Slowest relaxation of exchange of single quanta between equally spaced levels

N particles react by
A + C ⇌ 2B, k = 9 forward, 1 back
A + D ⇌ B + C, k = 1 forward, 1 back
A + E ⇌ B + D, k = 3 forward, 1 back
A + F ⇌ B + E, k = 9 forward, 1 back
B + D ⇌ 2C, k = 1 forward, 9 back
B + E ⇌ C + D, k = 1 forward, 3 back
B + F ⇌ C + E, k = 1 forward, 1 back
C + E ⇌ 2D, k = 3 forward, 1 back
C + F ⇌ D + E, k = 9 forward, 1 back
D + F ⇌ 2E, k = 3 forward, 1 back
at rates k·nn′/N, or k·n(n − 1)/N for like reactants. Bound the master equation's least nonzero decay rate Δ, over all compositions, as N → ∞.

All bounds are rounded outwards (lower ones down, upper ones up). The percentage width comes from the printed bounds.

Write dp/dt = −Hp/N. Detailed balance holds at A:B:C:D:E:F = 1:3:1:3:3:1, so H is similar to a sum of positive terms hᵢⱼ, one for each pair of particles. It conserves n(B) + 2n(C) + 3n(D) + 4n(E) + 5n(F). Two particles: H = [[9,−2], [−9,2]] on AC,BB; H = [[1,−1], [−1,1]] on AD,BC; H = [[3,−1,0], [−3,2,−18], [0,−1,18]] on AE,BD,CC; H = [[9,−1,0], [−9,2,−3], [0,−1,3]] on AF,BE,CD; H = [[1,−1,0], [−1,4,−2], [0,−3,2]] on BF,CE,DD; H = [[9,−1], [−9,1]] on CF,DE; H = [[3,−2], [−3,2]] on DF,EE; and H = 0 on any other pair. So a pair term has norm at most 19.067.

Upper bounds. The fractions obey a′ = −9ac − ad − 3ae − 9af + b² + bc + bd + be, b′ = 18ac + ad + 3ae + 9af − 2b² − bc − 2bd − 2be − bf + 9c² + 3cd + ce, c′ = −9ac + ad + b² − bc + 2bd + be + bf − 18c² − 3cd − 4ce − 9cf + d² + de, d′ = −ad + 3ae + bc − 2bd + be + 9c² − 3cd + 6ce + 9cf − 2d² − de − 3df + e², e′ = −3ae + 9af + bd − 2be + bf + 3cd − 4ce + 9cf + d² − de + 6df − 2e², f′ = −9af + be − bf + ce − 9cf + de − 3df + e². Near an equilibrium, linear observables are eigenfunctions up to an error of order 1/√N, so each nonzero eigenvalue x of the linearized dynamics is at least Δ. Among the species present, its matrix is minus the Jacobian. For absent species it is instead minus the rate matrix of one such particle in that background, which counts as lost when a reaction leaves two of them. A search for equilibria with low x gave these examples. By composition A:B:C:D:E:F,
1:0:0:0:0:0 has [[0,0,0,0,0,0], [0,0,0,0,0,0], [0,0,9,0,0,0], [0,0,0,1,0,0], [0,0,0,0,3,0], [0,0,0,0,0,9]], x²(x − 1)(x − 3)(x − 9)² = 0, so Δ ≤ 1.
0:0:0:0:0:1 has [[9,0,0,0,0,0], [0,1,0,0,0,0], [0,0,9,0,0,0], [0,0,0,3,0,0], [0,0,0,0,0,0], [0,0,0,0,0,0]], x²(x − 1)(x − 3)(x − 9)² = 0, so Δ ≤ 1.
1:12:16:192:768:1024 has [[11856,−1000,−3,−11,−9,9], [−12000,3008,−1638,−25,5,3], [−48,−2184,13461,−1129,−140,132], [−2112,−400,−13548,4681,−1455,432], [−6912,320,−6720,−5820,3355,−1317], [9216,256,8448,2304,−1756,741]]/2013, so Δ ≤ 0.9234.
1:3:1:3:3:1 has [[30,−13,6,−2,0,9], [−39,26,−45,2,2,−6], [6,−15,78,−13,−2,6], [−6,2,−39,28,−15,0], [0,2,−6,−15,28,−39], [9,−2,6,0,−13,30]]/12, x²(2304x⁴ − 42240x³ + 264288x² − 672320x + 586245) = 0, so Δ ≤ 1.956.
1:6:4:24:48:32 has [[492,−88,3,−5,−3,9], [−528,204,−204,−1,5,−3], [12,−136,711,−97,−14,30], [−120,−4,−582,265,−105,36], [−144,40,−168,−210,247,−195], [288,−16,240,48,−130,123]]/115, so Δ ≤ 1.198.

Lower bounds. H² sums products of pair terms that coincide (≥ 0), share one particle (T) or are disjoint (R ≥ 0). If T + tR ≥ κH for n particles and some fixed t, averaging over the n-subsets of N particles gives T + tR(n − 3)/(N − 3) ≥ κH(N − 2)/(n − 2). For large N the left side is at most H², so Δ ≥ κ/(n − 2). For n = 3, κ is the least generalized eigenvalue away from the zero mode. On the worst classes of connected states on which H acts:
AAD,ABC,BBB: H = [[2,−1,0], [−2,10,−6], [0,−9,6]], T = [[2,−10,6], [−20,55,−30], [18,−45,24]], κ² − 5κ − 5 = 0, κ = (5 − 3√5)/2
AAE,ABD,ACC,BBC: H = [[6,−1,0,0], [−6,3,−18,−2], [0,−1,36,−2], [0,−1,−18,4]], T = [[18,−4,0,2], [−24,8,−306,26], [0,−17,810,−56], [6,13,−504,28]], 3κ³ − 71κ² + 30κ + 507 = 0, κ = −2.363
ABF,ACE,ADD,BBE,BCD,CCC: H = [[10,−1,0,−2,0,0], [−1,16,−2,−2,−1,0], [0,−3,4,0,−1,0], [−9,−9,0,6,−3,0], [0,−3,−2,−2,6,−54], [0,0,0,0,−1,54]], T = [[27,−3,0,−8,4,0], [−3,150,−26,−18,−9,0], [0,−39,10,8,−5,54], [−36,−81,24,24,−12,162], [12,−27,−10,−8,62,−2160], [0,0,2,2,−40,1944]], 43κ⁵ − 2210κ⁴ + 26327κ³ − 95331κ² + 69222κ + 79503 = 0, κ = −0.5890
ACF,ADE,BBF,BCE,BDD,CCD: H = [[27,−1,−2,−1,0,0], [−9,5,0,−1,−2,0], [−9,0,4,−1,0,0], [−9,−1,−2,7,−2,−6], [0,−3,0,−3,6,−18], [0,0,0,−1,−2,24]], T = [[486,−21,−38,−20,4,0], [−189,17,20,5,−10,24], [−171,10,10,3,0,6], [−180,5,6,32,0,−120], [54,−15,0,0,24,−162], [0,4,2,−20,−18,252]], 49κ⁵ − 1567κ⁴ + 13694κ³ − 22836κ² − 48314κ + 101626 = 0, κ = −1.880
AFF,BEF,CDF,CEE,DDE: H = [[18,−1,0,0,0], [−18,3,−3,−2,0], [0,−1,15,−2,−2], [0,−1,−3,10,−2], [0,0,−9,−6,4]], T = [[162,−10,0,2,0], [−180,14,−33,−10,8], [0,−11,135,−26,−14], [18,−5,−39,64,−10], [0,12,−63,−30,16]], 12κ⁴ − 277κ³ + 1978κ² − 3447κ − 5982 = 0, κ = −1.032
That proves nothing.
For n = 4, t = 1, κ is the least generalized eigenvalue away from the zero mode. On the worst classes of connected states on which H acts:
AAAE,AABD,AACC,ABBC,BBBB: H = [[9,−1,0,0,0], [−9,4,−18,−2,0], [0,−1,54,−2,0], [0,−2,−36,13,−12], [0,0,0,−9,12]], T + R = [[54,−8,0,2,0], [−72,18,−612,6,24], [0,−34,2268,−110,24], [18,6,−1980,228,−168], [0,18,324,−126,120]], 4κ⁴ − 231κ³ + 2688κ² − 4024κ − 28704 = 0, κ = −2.411
AAAF,AABE,AACD,ABBD,ABCC,BBBC: H = [[27,−1,0,0,0,0], [−27,8,−3,−2,0,0], [0,−1,23,−2,−2,0], [0,−6,−18,7,−18,−3], [0,0,−2,−2,38,−6], [0,0,0,−1,−18,9]], T + R = [[486,−24,0,2,0,0], [−648,66,−42,−14,24,6], [0,−14,358,−32,−82,18], [162,−42,−288,62,−360,66], [0,8,−82,−40,1048,−210], [0,6,54,22,−630,120]], κ = −1.426
the 9 states connected to AACF: κ = −0.5046
the 11 states connected to AADF: κ = −0.4061
the 11 states connected to ABFF: κ = −0.1761
the 8 states connected to AEFF: κ = −0.6915
That proves nothing.

Lower bounds on Δ as n grows. Knabe's version uses only the n-particle gap ε and the pair term's norm, and the other columns are κ/(n − 2):
n | largest matrix | gap ε of H ≥ | Knabe (ε − 19.067)/(n − 2) | t = 0 | t = 1 | t = 100 | seconds
3 | 6 | 2 | none | fails (≈ −2.4) | fails (≈ −2.4) | fails (≈ −2.4) | 0.07
4 | 12 | 2.929 | none | fails (≈ −1.2) | fails (≈ −1.2) | fails (≈ −1.1) | 0.08
5 | 20 | 3.794 | none | fails (≈ −0.76) | fails (≈ −0.68) | fails (≈ −0.35) | 0.1
7 | 49 | 5.575 | none | fails (≈ −0.19) | fails (≈ −0.052) | 0.145 | 0.3
10 | 141 | 8.29 | none | 0.161 | 0.291 | 0.450 | 1

So 0.450 ≤ Δ ≤ 0.9234, a width of 51% of the upper bound. A worst state (uncertified) at n = 10, t = 100 has mean composition 58:33:1:6:2:<1%, against <0.1:0.6:0.8:9.5:38.2:50.9% for the best equilibrium above.